Three strictly correlated electrons in a row of three model atoms

On a continuous line, the density ρ is a sum of normalized peaks, with weights 1 for exp(−|x|), 1.25 for exp(−2|x − 6|) and 0.75 for exp(−|x − 9|). Pairs at distance d repel with w = 1/d. V is the least mean repulsion of any plan, a joint distribution of the three positions with density ρ.

Bounds on the repulsion are rounded outwards (lower ones down, upper ones up), but the terms of a sum to the nearest. Gaps come from the printed numbers.

Let N(x) be the mean number to the left of x. For falling, convex w, Seidl's plan is optimal (Colombo, De Pascale and Di Marino): draw t uniformly from (0, 1), and put the electrons where N(x) = t, t + 1 and t + 2. It keeps the count in every interval as steady as whole numbers allow. Here the electrons' territories meet at x = 3.85 and 6.41.

To bound its energy, cut t into K equal slices. Since w is convex, a pair's mean repulsion in a slice is at least w at its mean distance (Jensen), and at most the chord of w there, drawn across all distances that the positions' ranges allow (w at the least, if they are unbounded). For K = 5, with the chords from unrounded positions:
t | ranges of the positions | mean positions | repulsion ≥ | ≤
0 to 0.2 | −∞ to −0.92, 3.85 to 5.41, 6.41 to 6.93 | −1.916, 4.952, 6.631 | 0.1456 + 0.1170 + 0.5956 ≥ 0.858 | 1.128
0.2 to 0.4 | −0.92 to −0.22, 5.41 to 5.76, 6.93 to 8.14 | −0.530, 5.605, 7.504 | 0.1630 + 0.1245 + 0.5266 ≥ 0.814 | 0.917
0.4 to 0.6 | −0.22 to 0.22, 5.76 to 5.97, 8.14 to 8.94 | 0.000, 5.870, 8.585 | 0.1704 + 0.1165 + 0.3683 ≥ 0.655 | 0.670
0.6 to 0.8 | 0.22 to 0.92, 5.97 to 6.14, 8.94 to 9.63 | 0.53, 6.05, 9.25 | 0.1812 + 0.1147 + 0.3125 ≥ 0.608 | 0.617
0.8 to 1 | 0.92 to 3.85, 6.14 to 6.41, 9.63 to ∞ | 1.83, 6.26, 10.63 | 0.2257 + 0.1136 + 0.2288 ≥ 0.568 | 0.750

Averaging over the slices, with the last upper bound standing for V in gap/V:
K | V ≥ | V ≤ | gap/V | time
1 | 0.651 | no bound | – | 0.01 s
2 | 0.688 | 1.327 | 90% | 0.01 s
5 | 0.7006 | 0.8164 | 16% | 0.02 s
20 | 0.7081 | 0.7194 | 1.6% | 0.09 s
100 | 0.70919 | 0.71008 | 0.13% | 0.4 s
500 | 0.709275 | 0.709370 | 0.013% | 2 s

The dual certificate is the Kantorovich potential u, whose slope at x is the leftward force from the other electrons when one is at x. With u(−∞) = 0, uncertified and from unrounded positions:
x | ρ | N(x) | the others | u′ | u
−3 | 0.025 | 0.025 | 4.4, 6.5 | 0.029 | 0.249
−2 | 0.068 | 0.068 | 4.9, 6.5 | 0.035 | 0.281
−1 | 0.18 | 0.184 | 5.4, 6.9 | 0.041 | 0.319
0 | 0.50 | 0.500 | 5.9, 8.6 | 0.042 | 0.361
1 | 0.18 | 0.816 | 6.2, 9.7 | 0.051 | 0.407
2 | 0.068 | 0.933 | 6.3, 10.7 | 0.067 | 0.465
3 | 0.029 | 0.978 | 6.4, 11.8 | 0.101 | 0.547
4 | 0.035 | 1.005 | −4.6, 6.4 | 0.158 | 0.678
5 | 0.18 | 1.088 | −1.7, 6.6 | 0.377 | 0.929
6 | 1.3 | 1.642 | 0.3, 9.1 | 0.076 | 1.223
7 | 0.22 | 2.216 | −0.8, 5.4 | −0.431 | 0.987
8 | 0.16 | 2.376 | −0.3, 5.7 | −0.209 | 0.680
9 | 0.38 | 2.623 | 0.3, 6.0 | −0.123 | 0.522
10 | 0.14 | 2.862 | 1.3, 6.2 | −0.083 | 0.420
11 | 0.051 | 2.949 | 2.3, 6.3 | −0.059 | 0.351
12 | 0.019 | 2.981 | 3.1, 6.4 | −0.044 | 0.299

Moving the peaks, with their shapes fixed (K = 200):
centres | V ≥ | V ≤
0, 3, 4.5 | 1.23453 | 1.23503
0, 4.5, 6.75 | 0.89868 | 0.89907
0, 9, 13.5 | 0.51099 | 0.51132
0, 12, 18 | 0.41233 | 0.41271